Handy–Bessis bounds for the potential 2/r⁸ + r + 0.5r² (four dimensions, ℓ = 0)

A particle in four dimensions has H = ½p² + V(r), with V = 2/r⁸ + r + 0.5r² and ħ = m = 1. Its angular momentum is ℓ = 0. Bound the lowest level of this sector, E₀.

Bounds, including derived ones, are rounded outwards (lower ones down, upper ones up). Widths come from the printed numbers.

The reduced radial function u obeys −0.5u″ + Uu = Eu, with U = 2r⁻⁸ + 0.375r⁻² + r + 0.5r², and vanishes at the origin faster than any power. The lowest state has no node, so μₜ = ∫rᵗu dr are the moments of a positive measure. For a test function h, (H − E)h = R with
  R = −0.5h″ + (0.5r² + r + 0.375r⁻² + 2r⁻⁸ − E)h.
At E = E₀, ∫Ru dr = 0. Taking h = rᵗ for any integer t gives
  0.5μₜ₊₂ + μₜ₊₁ − Eμₜ − 0.125(2t + 1)(2t − 3)μₜ₋₂ + 2μₜ₋₈ = 0
With μ₀ = 1, in terms of E, μ₁, μ₋₁, μ₂, μ₋₂, μ₃, μ₋₃ and μ₋₄,
  μ₋₈ = (8E − 8μ₁ − 4μ₂ − 3μ₋₂)/16
  μ₋₉ = (−8 − 4μ₁ + 8Eμ₋₁ + 5μ₋₃)/16
  μ₋₇ = (8Eμ₁ − 3μ₋₁ − 8μ₂ − 4μ₃)/16
  μ₋₁₀ = (−4 − 8μ₋₁ + 8Eμ₋₂ + 21μ₋₄)/16

Their Hankel matrix must be positive, also when weighted by r. Where that fails, some h has R > 0, which the integral above forbids at E₀. At E = 3.5,
  h = r⁴ − 6r³ + 11r² − 5r + 0.7
  h″ = 12r² − 36r + 22
  R = 0.5r⁶ − 2r⁵ − 4r⁴ + 29.5r³ − 48.775r² + 33.95r − 9.325 − 1.875r⁻¹ + 0.2625r⁻² + 2r⁻⁴ − 12r⁻⁵ + 22r⁻⁶ − 10r⁻⁷ + 1.4r⁻⁸
R is positive for r > 0, with minimum 0.015 at r ≈ 1.24. As h > 0 too, the local energy E + R/h exceeds E, and E₀ > 3.5 (Barta).
At E = 4.1,
  h = r⁵ − 40r⁴ + 700r³ − 3700r² + 7700r − 5964 + 1560r⁻¹
  h″ = 20r³ − 480r² + 4200r − 7400 + 3120r⁻³
  R = 0.5r⁷ − 19r⁶ + 305.9r⁵ − 986r⁴ − 2729.625r³ + 20113r² − 38591.5r + 28324.9 − 3508.5r⁻¹ − 2236.5r⁻² − 973r⁻³ − 80r⁻⁴ + 1400r⁻⁵ − 7400r⁻⁶ + 15400r⁻⁷ − 11928r⁻⁸ + 3120r⁻⁹
R is positive for r > 0, with minimum 6.4 at r ≈ 1.40. Also h > 0, so E₀ > 4.1.
At E = 5.5,
  h = r⁵ − 11r⁴ + 45r³ − 83r² + 68.8r − 26.7 + 4.5r⁻¹
  h″ = 20r³ − 132r² + 270r − 166 + 9r⁻³
  R = 0.5r⁷ − 4.5r⁶ + 6r⁵ + 64r⁴ − 305.725r³ + 573.825r² − 520.975r + 203.225 + 1.05r⁻¹ − 10.0125r⁻² − 0.8125r⁻³ − 22r⁻⁴ + 90r⁻⁵ − 166r⁻⁶ + 137.6r⁻⁷ − 53.4r⁻⁸ + 9r⁻⁹
R is positive for r > 0, with minimum 0.12 at r ≈ 2.17. Here h changes sign at r ≈ 0.740 and 2.63. Kept only where h < 0, so that hR < 0, the test function is a trial state of energy below E, so E₀ < 5.5.
At E = 4.7,
  h = r⁶ + 2000r⁴ − 22500r³ + 95800r² − 190900r + 181020 − 81100r⁻¹ + 14000r⁻²
  h″ = 30r⁴ + 24000r² − 135000r + 191600 − 162200r⁻³ + 84000r⁻⁴
  R = 0.5r⁸ + r⁷ + 995.3r⁶ − 9250r⁵ + 15985.375r⁴ + 106100r³ − 561900r² + 1096762.5r − 984769 + 323582.5r⁻¹ + 2084.5r⁻² + 50687.5r⁻³ − 32750r⁻⁴ − 45000r⁻⁵ + 191600r⁻⁶ − 381800r⁻⁷ + 362040r⁻⁸ − 162200r⁻⁹ + 28000r⁻¹⁰
R is positive for r > 0, with minimum 2.5 at r ≈ 2.04. Here h changes sign at r ≈ 0.633 and 2.86, so E₀ < 4.7.
The table has the best bounds found as more moments are used, each with an exactly checked h. Diagonalization guides the search for E. The interval's width is relative to the first excitation energy in this sector, E₁ − E₀ ≈ 2.88.

moments | matrix size | E₀ | width | seconds
r⁻⁶ to r⁴ | 6 | ≥ 1.9 | — | 0.03
r⁻⁷ to r⁵ | 7 | ≥ 3.1 | — | 0.05
r⁻⁸ to r⁶ | 8 | ≥ 3.5 | — | 0.06
r⁻⁹ to r⁷ | 9 | [4.21, 5.3] | 0.38 | 0.08
r⁻¹¹ to r⁹ | 11 | [4.489, 4.541] | 0.018 | 0.1
r⁻¹³ to r¹¹ | 13 | [4.5233, 4.5279] | 0.0016 | 0.2
r⁻¹⁵ to r¹³ | 15 | [4.52700, 4.52742] | 1.5×10⁻⁴ | 0.3
r⁻¹⁷ to r¹⁵ | 17 | [4.527131, 4.527164] | 1.1×10⁻⁵ | 0.4
r⁻²¹ to r¹⁹ | 21 | [4.52713946, 4.52713963] | 5.9×10⁻⁸ | 0.8

With moments from r⁻¹¹ to r⁹: without the matrix weighted by r, only E₀ ≥ 2.9 is found.

E₀ is concave in the coefficient of r² in V, with slope ⟨r²⟩. The same method gives E₀ ≥ 4.3791722 at 0.45 and E₀ ≥ 4.6716619 at 0.55. The chords to E₀ ≤ 4.52713963 at 0.5 put ⟨r²⟩ in [2.890, 2.960], and diagonalization gives 2.924.

Let E* be the lowest level for ℓ = 1. With test functions h,
  R = −0.5h″ + (0.5r² + r + 1.875r⁻² + 2r⁻⁸ − E)h
  0.5μₜ₊₂ + μₜ₊₁ − Eμₜ − 0.125(2t + 3)(2t − 5)μₜ₋₂ + 2μₜ₋₈ = 0
  μ₋₈ = (8E − 8μ₁ − 4μ₂ − 15μ₋₂)/16
  μ₋₉ = (−8 − 4μ₁ + 8Eμ₋₁ − 7μ₋₃)/16
  μ₋₇ = (8Eμ₁ − 15μ₋₁ − 8μ₂ − 4μ₃)/16
At E = 4,
  h = r⁴ − 5r³ + 4r² + 7r + 1
  h″ = 12r² − 30r + 8
  R = 0.5r⁶ − 1.5r⁵ − 7r⁴ + 27.5r³ − 12.625r² − 21.375r − 0.5 + 13.125r⁻¹ + 1.875r⁻² + 2r⁻⁴ − 10r⁻⁵ + 8r⁻⁶ + 14r⁻⁷ + 2r⁻⁸
R is positive for r > 0, with minimum 0.61 at r ≈ 1.39. Also h > 0, so E* > 4.
At E = 6,
  h = r⁵ − 11r⁴ + 45r³ − 82r² + 64r − 21 + 3r⁻¹
  h″ = 20r³ − 132r² + 270r − 164 + 6r⁻³
  R = 0.5r⁷ − 4.5r⁶ + 5.5r⁵ + 70r⁴ − 328.125r³ + 590.875r² − 454.125r + 57.25 + 102r⁻¹ − 39.375r⁻² + 4.625r⁻³ − 22r⁻⁴ + 90r⁻⁵ − 164r⁻⁶ + 128r⁻⁷ − 42r⁻⁸ + 6r⁻⁹
R is positive for r > 0, with minimum 0.27 at r ≈ 2.29. Here h changes sign at r ≈ 0.853 and 2.75, so E* < 6.
Moments from r⁻²¹ to r¹⁹ put E* in [5.14557735, 5.14557759], and E* − E₀ in [0.61843772, 0.61843813].